Closed-walk bounds for the Kitaev model on a modulated honeycomb lattice, K = (1, 2, 2, 3)

Spins 1/2, with their three Pauli matrices Γ, sit on an infinite honeycomb lattice with a periodic pattern of couplings. Its 2D cell has four sites (A, B, C, D), and B(1,0) is B shifted by (1,0) cells. Each cell's six bonds form four symmetry classes:
class 1, K₁ = 1: A–B, A–B(1,0) (making chains)
class 2, K₂ = 2: A–C (making dimers)
class 3, K₃ = 2: C–D, C–D(1,0) (making chains)
class 4, K₄ = 3: B–D(0,1) (making dimers)
A site uses a different Γ for each of its bonds in H = Σ K ΓᵢΓⱼ. Bound the ground-state energy per site, e, without assuming a flux sector.

Bounds are rounded outwards (lower ones down, upper ones up), and any percentage after “over” down. Gaps come from the printed bounds.

Kitaev's mapping turns H into free Majorana fermions with conserved bond signs uᵢⱼ = −uⱼᵢ = ±1. For the best signs, e = −⟨|ε|⟩/2, averaged over the eigenvalues ε of Mᵢⱼ = iKuᵢⱼ. Row sums show |ε| ≤ 7. The moments μₙ = ⟨εⁿ⟩ count closed walks, and odd loops cancel against their reverses. Let w₁, w₂, w₃, w₄, w₅, w₆ be the mean product of iu around these loops, from −1 (π flux) to 1:
w₁: A–B–D(0,1)–C(0,1)–D(1,1)–B(1,0), one hexagon a cell
w₂: A–C–D(1,0)–C(1,0)–A(1,0)–B(1,0), one hexagon a cell
w₃: A–B–D(0,1)–C(0,1)–D(1,1)–B(1,0)–A(1,0)–C(1,0)–D(1,0)–C, two decagons a cell
w₄: A–B–D(0,1)–C(0,1)–A(0,1)–B(1,1)–A(1,1)–C(1,1)–D(1,1)–B(1,0), two decagons a cell
w₅: A–B–D(0,1)–C(0,1)–D(1,1)–C(1,1)–D(2,1)–B(2,0)–A(1,0)–B(1,0), one decagon a cell
w₆: A–C–D(1,0)–C(1,0)–D(2,0)–C(2,0)–A(2,0)–B(2,0)–A(1,0)–B(1,0), one decagon a cell
With ΣK² = 6 at A, 11 at B, 12 at C and 17 at D,
  μ₂ = 23/2
  μ₄ = 459/2
  μ₆ = 10685/2 + 108w₁ + 48w₂
  μ₈ = 265699/2 + 6624w₁ + 2944w₂
  μ₁₀ = 6859713/2 + 283320w₁ + 129920w₂ + 5760w₃ + 1440w₄ + 720w₅ + 320w₆

Cauchy–Schwarz gives e ≥ −√μ₂/2 ≥ −1.6956. An even polynomial that touches t = |ε| from above at 2 and 5 uses more:
  5900 + 2211t² − 68t⁴ + t⁶ − 6860t = (t − 2)²(t − 5)²(59 + 14t + t²) ≥ 0.
Averaging gives 6860⟨|ε|⟩ ≤ 21063 + 108w₁ + 48w₂, which is at most 21219, at w₁ = 1 and w₂ = 1. So e ≥ −21219/13720 > −1.5466.

For a trial sector, take u = 1 along each bond as listed, but −1 on A–B(1,0) and C–D, repeated in every cell. Then w₁ = 1, w₂ = 1, w₃ = 1, w₄ = 1, w₅ = 1 and w₆ = 1, and this sector has μ₄ = 459/2 and μ₆ = 10997/2. Hölder's inequality gives e ≤ −√(μ₂³/μ₄)/2 ≤ −1.2871, and polynomials under |ε| of degree 8, 12, 16 and 60 give −1.4333, −1.4769, −1.4928 and −1.5099. An uncertified band sum is −1.5108.

Any even polynomial above |ε| on [0, 7] bounds e from below once every loop is given its worst flux. A linear program picks one of each degree, and Sturm's theorem checks it. The last two columns describe the uncertified optimum, and like the gap they use the loop relations.
degree | loop types | e ≥ | with loop relations | relative gap to −1.5099 | touches at t | w₁, w₂, w₃, w₄
2 | 0 | −1.6956 | −1.6956 | 12% | 3.4 | –
4 | 0 | −1.6221 | −1.6221 | 7.4% | 3.0, 7.0 | –
6 | 2 | −1.5464 | −1.5464 | 2.4% | 2.1, 5.0 | 1, 1
8 | 2 | −1.5389 | −1.5389 | 1.9% | 2.0, 4.8, 7.0 | 1, 1
10 | 6 | −1.5258 | −1.5258 | 1.1% | 1.6, 3.8, 5.3 | 1, 1, 1, 1
12 | 10 | −1.5240 | −1.5237 | 0.91% | 1.6, 3.7, 5.3, 7.0 | 1, 1, 1, 1
14 | 28 | −1.5201 | −1.5191 | 0.61% | 1.4, 3.0, 4.6, 5.5 | 1, 1, 1, 1
16 | 52 | −1.5195 | −1.5182 | 0.55% | 1.3, 2.9, 4.5, 5.5, 7.0 | 1, 1, 1, 1
18 | 154 | −1.5181 | −1.5157 | 0.38% | 1.1, 2.4, 3.9, 5.0, 5.6 | 1, 1, 1, 1
Two loops of type 1 merge into one of type 5, whose sign is their product. That relation requires 2w₁ − w₅ ≤ 1. Without the relations, the optimum at degree 14 has w₁ = 1 and w₅ = −1, which makes the left side 3.

The best lower bound is the table's entry for degree 18 with loop relations, from a separate polynomial that isn't printed. So −1.5157 ≤ e ≤ −1.5099. At degree 18 with the loop relations, w₁ ≤ 0.41 would force e ≥ −1.5097, so over 70% of those hexagons have zero flux; and w₂ ≤ 0.3 would force e ≥ −1.5097, so over 65% of those hexagons have zero flux; and w₃ ≤ 0.28 would force e ≥ −1.5097, so over 64% of those decagons have zero flux. Only w₁, w₂ and w₃ were tested in this way.